A quantum dot of 19 unit cubes in four layers

Layer 1:
· · · · ·
· · · · ·
· · · · ·
A B · · ·

Layer 2:
· · · · ·
· C · · ·
· D E · ·
F G · · ·

Layer 3:
· · · · ·
· · H I ·
· J K · ·
L M · · ·

Layer 4:
· N · · ·
· O · P Q
· R · · ·
· S · · ·

Layers are stacked along z, with x to the right and y up the page. Bound the lowest eigenvalue λ of the continuum −∇² in the union of A to S, with ψ = 0 on its surface. Where is the coarse lower bound's slack?

Bounds are rounded outwards (lower ones down, upper ones up). Gaps come from the printed bounds.

Enlarging the dot lowers λ, so the enclosing 5×4×4 box gives λ ≥ π²(1/25 + 1/16 + 1/16) ≥ 1.628. The ball of the same volume 19, with a radius just under 1.6554, lies lower too (Faber–Krahn), so λ ≥ π²/1.6554² ≥ 3.601. Along a wall-to-wall chord of length ℓ, the kinetic energy is at least π²/ℓ² per unit probability. Summed over the axis-parallel chords through a point, 1/ℓ² is 1/16 + 1/9 + 1/4 = 61/144 in G; 1/9 + 1/9 + 1/4 = 17/36 in D; 1/16 + 1/4 + 1/4 = 9/16 in M; 1/9 + 1/4 + 1/4 = 11/18 in J; 1/4 + 1/4 + 1/4 = 3/4 in K; 1/16 + 1/16 + 1 = 9/8 in S; and no less in A, B, C, E, F, H, I, L, N, O, P, Q and R. So λ ≥ 61π²/144 ≥ 4.180.

A plane section, which costs at least its own lowest level (certified separately), can replace two of the chords. Each cube then pays for its section and for the chord normal to it.

normal | sections and their lower bounds | a cheapest cube | λ ≥
x | BCDGJMNORS 3.33; EHK 9.58; AFL 10.96; IP 12.33; Q 19.73 | B: 3.33 + π²/4 | 5.79
y | ABFGLMS 3.49; DEJKR 4.69; HIPQ 8.58; C, N, O 19.73 | S: 3.49 + π²/16 | 4.10
z | CDEFG 7.68; HIJKLM 7.87; NORS 10.48; AB, PQ 12.33 | G: 7.68 + π²/16 | 8.29

The inscribed 2×1×3 box ABFGLM gives λ ≤ 49π²/36 ≤ 13.44. A better trial state mixes the normalized ground states of four boxes, each extended by zero: u₁ on ABFGLM (2×1×3, level 13.44), u₂ on DGJMRS (1×2×3, level 13.44), u₃ on DEJK (2×1×2, level 14.81) and u₄ on BGMS (1×1×4, level 20.36). Where they overlap, (∫uᵢuⱼ, ∫∇uᵢ·∇uⱼ) is (0.219, 1.11) for u₁u₂; (0.535, 6.92) for u₁u₄ and u₂u₄; (0.291, 1.77) for u₂u₃. These are rounded to the safe side, and ψ = 8u₁ + 10u₂ + 5u₃ − 2u₄ has ∫ψ² ≥ 218.62 and ∫|∇ψ|² ≤ 2512.21, so λ ≤ 11.50.

Hersch's method gives each shared face its own number p, and adds p∫ψ² over that face to the energy on one side and −p∫ψ² on the other, which changes nothing in total. Each cube then separates into intervals with these Robin coefficients at their ends (∞ at walls), and λ is at least the lowest cube's level. The table gives each interval's two coefficients and its ground state, with rounded constants and coordinates measured within the cube, and adds up the exact levels, each rounded down.

cube | x ends: ground state | y | z | level ≥
A | (∞, −0.8): sin(0.759x) | (∞, ∞): sin(πy) | (∞, −1.5): sinh(1.29z) | 0.57 + 9.86 − 1.66 = 8.77
B | (0.8, ∞): sin(1.96(1−x)) | (∞, ∞): sin(πy) | (∞, −2.3): sinh(2.25z) | 3.83 + 9.86 − 5.06 = 8.63
C | (∞, ∞): sin(πx) | (−3.3, ∞): sinh(3.29(1−y)) | (∞, ∞): sin(πz) | 9.86 − 10.83 + 9.86 = 8.89
D | (∞, 1.6): sin(2.20x) | (−0.2, 3.3): sin(1.07(1−y) + 0.31) | (∞, 0.1): sin(1.63z) | 4.83 + 1.14 + 2.66 = 8.63
E | (−1.6, ∞): sinh(1.43(1−x)) | (∞, ∞): sin(πy) | (∞, −0.7): sin(0.921z) | −2.04 + 9.86 + 0.84 = 8.66
F | (∞, −1.6): sinh(1.43x) | (∞, ∞): sin(πy) | (1.5, −0.2): sin(0.829z + 0.50) | −2.04 + 9.86 + 0.68 = 8.50
G | (1.6, ∞): sin(2.20(1−x)) | (∞, 0.2): sin(1.69y) | (2.3, −0.2): sin(0.969z + 0.40) | 4.83 + 2.85 + 0.93 = 8.61
H | (∞, 2.7): sin(2.41x) | (−2.7, ∞): sinh(2.67(1−y)) | (∞, ∞): sin(πz) | 5.81 − 7.16 + 9.86 = 8.51
I | (−2.7, ∞): sinh(2.67(1−x)) | (∞, ∞): sin(πy) | (∞, 2.7): sin(2.41z) | −7.16 + 9.86 + 5.81 = 8.51
J | (∞, 1.3): sin(2.12x) | (0.3, ∞): sin(1.74(1−y)) | (−0.1, 1.8): sin(0.973(1−z) + 0.50) | 4.49 + 3.03 + 0.94 = 8.46
K | (−1.3, ∞): sinh(0.978(1−x)) | (∞, 2.7): sin(2.41y) | (0.7, ∞): sin(1.92(1−z)) | −0.96 + 5.81 + 3.68 = 8.53
L | (∞, −2.1): sinh(2.03x) | (∞, ∞): sin(πy) | (0.2, ∞): sin(1.69(1−z)) | −4.12 + 9.86 + 2.85 = 8.59
M | (2.1, ∞): sin(2.31(1−x)) | (∞, −0.3): sin(1.35y) | (0.2, 2): sin(1.20(1−z) + 0.54) | 5.33 + 1.82 + 1.43 = 8.58
N | (∞, ∞): sin(πx) | (−3.3, ∞): sinh(3.29(1−y)) | (∞, ∞): sin(πz) | 9.86 − 10.83 + 9.86 = 8.89
O | (∞, ∞): sin(πx) | (−3.3, 3.3): exp(−3.3y) | (∞, ∞): sin(πz) | 9.86 − 10.89 + 9.86 = 8.83
P | (∞, 3.3): sin(2.49x) | (∞, ∞): sin(πy) | (−2.7, ∞): sinh(2.67(1−z)) | 6.22 + 9.86 − 7.16 = 8.92
Q | (−3.3, ∞): sinh(3.29(1−x)) | (∞, ∞): sin(πy) | (∞, ∞): sin(πz) | −10.83 + 9.86 + 9.86 = 8.89
R | (∞, ∞): sin(πx) | (0, 3.3): cos(1.22y) | (−1.8, ∞): sinh(1.68(1−z)) | 9.86 + 1.48 − 2.82 = 8.52
S | (∞, ∞): sin(πx) | (∞, 0): sin(πy/2) | (−2, ∞): sinh(1.92(1−z)) | 9.86 + 2.46 − 3.67 = 8.65

Hence λ ≥ 8.46, set by J, which beats the planes' 8.29. Subdividing tightens this. Each row below uses the optimal p on its grid for the lower bound, and Rayleigh–Ritz with piecewise triquadratic functions for the upper one. Graded parts grow as 1:3:5 from both ends.

parts per side | numbers p | functions | lower | upper | gap/upper | time
1 | 23 | 47 | 8.58 | 10.44 | 18% | 8 ms
2 equal | 320 | 735 | 9.22 | 10.25 | 10% | 40 ms
4 equal | 3104 | 7679 | 9.67 | 10.15 | 4.7% | 0.4 s
4 graded | 3104 | 7679 | 9.78 | 10.12 | 3.4% | 0.4 s
6 graded | 11088 | 28127 | 9.92 | 10.10 | 1.8% | 4.3 s

With undivided cubes, the best p makes all 19 levels equal, and their Lagrange multipliers act as probabilities. On the best trial state the 19 inequalities have a total slack of 10.10 − 8.58 ≈ 1.5. The shares, uncertified, are:

cube | multiplier | trial probability | slack
J | 23.1% | 23.0% | 25.0%
M | 18.3% | 20.7% | 20.9%
G | 15.0% | 17.7% | 18.8%
D | 16.5% | 17.3% | 18.0%
K | 8.2% | 4.9% | 8.6%
F | 4.3% | 4.2% | 1.6%
E | 4.6% | 3.4% | 1.5%
L | 3.6% | 3.2% | 2.3%
R | 2.0% | 2.0% | 0.9%
S | 1.5% | 1.7% | 0.4%
B | 0.8% | 0.9% | 0.4%
C | 0.4% | 0.3% | 0.7%
H | 1.1% | 0.2% | 0.8%
the other six together | 0.6% | 0.5% | 0.1%